Second-order bounds on the quadrupole moment Θ_xx of nitrate

Nitrate, NO₃⁻, is trigonal planar, in the yz plane with one bond along z. It has N–O = 1.25 Å. Ĥ is the Coulomb Hamiltonian of 24 electrons (8 more are frozen) in 14 orbitals: 3a₁′² 2e′⁴ 4a₁′² 1a₂″² 3e′⁴ 4e′⁴ 1e″⁴ 1a₂′² of Hartree–Fock (RHF) in aug-cc-pVDZ, and the lowest 2 of the 4 virtual combinations closest to the STO-3G space. Its rounded integrals define a finite-basis problem, not the continuum one. Energies are in Eh, with totals counted from E(RHF) = −278.975 Eh. The Fock levels are 3a₁′ −1.409 (54% on O), 2e′ −1.151 (71% on O), 4a₁′ −0.643 (86% on O), 1a₂″ −0.517 (51% on N), 3e′ −0.516 (78% on O), 4e′ −0.296 (99% on O), 1e″ −0.243 (100% on O), 1a₂′ −0.227 (100% on O), 2a₂″ 0.399 (51% on O) and 5a₁′ 0.770 (60% on O). Percentages are uncertified weights of orbitals on sets of like atoms and, below, of vectors in excitations i → a of the RHF determinant (only the largest are listed).

ψ is the lowest of 861 ¹A₁ states (in C₂v), and A is the quadrupole moment Θ_xx, ½Σq(3x² − r²) over all charges q, about the centre of nuclear charge (in ea₀²). Operators are projected on these states. Enclose ⟨A⟩ in ψ with a width quadratic in the error of the trial states φ: Ritz vectors in the Hartree–Fock determinant's Krylov spaces. A sharp floor under the second level may be used. Bounds are rounded outwards. Widths are taken from the printed bounds; other table entries, intermediate steps and diagnostics use unrounded values.

As exceptions, shares of the width and ratios quoted in the text come from the printed numbers. The bound s on the sine of φ's angle to ψ is rounded up.

The one-electron matrix of A has the rounded eigenvalues −0.94, −0.15, 0.93 (×2), 1.71, 1.78 (×2), 2.17, 3.01 (×2), 3.33, 4.25 (×2), 4.52, and the nuclei and frozen electrons add −50.22. Filling the unrounded ones from either end with 12 pairs gives A₋ = −6.6 ≤ A ≤ A₊ = 13.2. The second ¹A₁ level (83% 1e″ → 2a₂″), rounded down, is β = 0.266. A verified Cholesky factorization of Ĥ − β plus a rank-one term proves that only ψ lies below it (this step needs the whole matrix, and is not timed below). Let E and a be the means in φ, r = (Ĥ − E)φ, σ = ‖r‖ and f = (A − a)φ. By Temple and Eckart, the sine of φ's angle to ψ is at most s = σ/√(σ² + (β − E)²).

For x ⊥ φ, subtracting [Ĥ, |x⟩⟨φ| − |φ⟩⟨x|] from A leaves ⟨A⟩ unchanged since ψ is an eigenstate (the hypervirial theorem). In φ, the mean becomes a′ = a − 2⟨r, x⟩ and the spread ρ = ‖f − Kx‖, where K is Ĥ − E projected off φ. Splitting ψ along and across φ then puts ⟨A⟩ between a′ ∓ 2sρ + s²(A∓ − a′ ∓ 2σ‖x‖), and solving Kx ≈ f removes the term linear in s.

Krylov 8 has E = −0.0699 and σ = 0.004776, so s = 0.004776/√(0.004776² + 0.3359²) ≈ 0.0143. It has a = 5.39605, ‖f‖ = 2.728 and ⟨r, f⟩ = −0.00190. On f, K has mean 1.0270 and root mean square 1.0803, so the best multiple is x = (1.0270/1.0803²) f = 0.880 f, with ρ = 2.728×√(1 − (1.0270/1.0803)²) ≈ 0.846. With x minimizing ρ among m vectors f, Kf, …:
m | ms | ρ | ‖x‖ | a′ | 2sρ | lower | upper
0 | – | 2.73 | 0 | 5.39605 | 0.0776 | 5.31 | 5.48
1 | 7 | 0.846 | 2.40 | 5.39938 | 0.0241 | 5.372 | 5.426
2 | 19 | 0.391 | 2.85 | 5.39889 | 0.0111 | 5.385 | 5.412
4 | 35 | 0.128 | 3.08 | 5.39797 | 0.00365 | 5.391 | 5.404
8 | 53 | 0.00483 | 3.13 | 5.39775 | 0.000137 | 5.3951 | 5.3995
16 | 75 | 1.31×10⁻⁵ | 3.13 | 5.39774 | 3.72×10⁻⁷ | 5.3953 | 5.3994

At m = 8 the bounds are 5.39775 − 0.000137 − 0.000202×(12.00 + 0.030) and 5.39775 + 0.000137 + 0.000202×(7.80 + 0.030). The two terms in ρ are then 6.2% of the width, against 91% at m = 0. The last x is 64% 1a₂″ → 2a₂″ and 26% 4a₁′ → 5a₁′, and its largest contributions to a′ − a are 0.0047 (4a₁′ → 5a₁′) and −0.0040 (1a₂″ → 2a₂″).

Diagonalization gives 5.3977360, from which these errors are counted. Each row uses the first m within 15% of its best width, and the last column divides its width by 0.226, the distance from RHF's 5.624 to the uncertified true 5.398 (A₋ or A₊ marks a bound no better than that):
φ | dimension | σ | s | error of a | of the last a′ | width at m = 0 | m used | lower | upper | relative width
RHF | 1 | 0.346 | 0.794 | 0.23 | −0.068 | 20 | 2 | −5 | 13 | 80
Krylov 2 | 2 | 0.150 | 0.422 | 0.23 | −0.011 | 8.3 | 4 | 2.9 | 7.2 | 19
Krylov 4 | 4 | 0.0436 | 0.130 | 0.12 | 0.00048 | 1.8 | 8 | 5.19 | 5.54 | 1.5
Krylov 6 | 6 | 0.0157 | 0.0469 | 0.024 | 1.9×10⁻⁵ | 0.57 | 8 | 5.370 | 5.416 | 0.20
Krylov 8 | 8 | 0.00478 | 0.0143 | −0.0017 | 7.4×10⁻⁶ | 0.17 | 8 | 5.3951 | 5.3995 | 0.019
Krylov 12 | 12 | 0.000192 | 0.000573 | −0.00011 | 1.5×10⁻⁸ | 0.0063 | 16 | 5.3977320 | 5.3977386 | 2.9×10⁻⁵

From Krylov 2 to Krylov 12, s falls 740-fold, the plain width 1300-fold and the corrected one 650000-fold. The RHF value, 5.62431984, is first excluded by Krylov 4, and Krylov 12 proves that correlation in this space lowers ⟨A⟩ by 0.2265812 to 0.2265879 ea₀². ⟨A⟩ is positive, as Krylov 2 is the first to prove. Of the uncertified shift, −0.226, changes of occupation (chiefly 1a₂″ −0.020, 4e′ −0.008, 1e″ −0.049, 2a₂″ +0.070 and 5a₁′ +0.027) supply −0.057. The other −0.169 is off-diagonal, A_pq times the density matrix, with its largest term from 1a₂″–2a₂″ (2×1.51×(−0.0610) ≈ −0.18).

Changing N–O from 1.25 Å, with new orbitals, Krylov 12 gives:
N–O | RHF | range | s | m | ρ | a′ | lower | upper
1.10 Å | 5.58 | [−5.4, 11.4] | 0.00028 | 16 | 9.4×10⁻⁶ | 5.4779982 | 5.4779973 | 5.4779988
1.50 Å | 5.65 | [−8.9, 16.3] | 0.0049 | 16 | 0.00012 | 5.05311 | 5.05277 | 5.05338
1.70 Å | 6.11 | [−11.2, 18.2] | 0.011 | 16 | 0.00058 | 5.2059 | 5.2038 | 5.2075
2.00 Å | 6.88 | [−15.4, 21.6] | 0.0079 | 16 | 0.0018 | 6.5938 | 6.5923 | 6.5947

So ⟨A⟩ is lower at 1.50 Å than at any other value shown.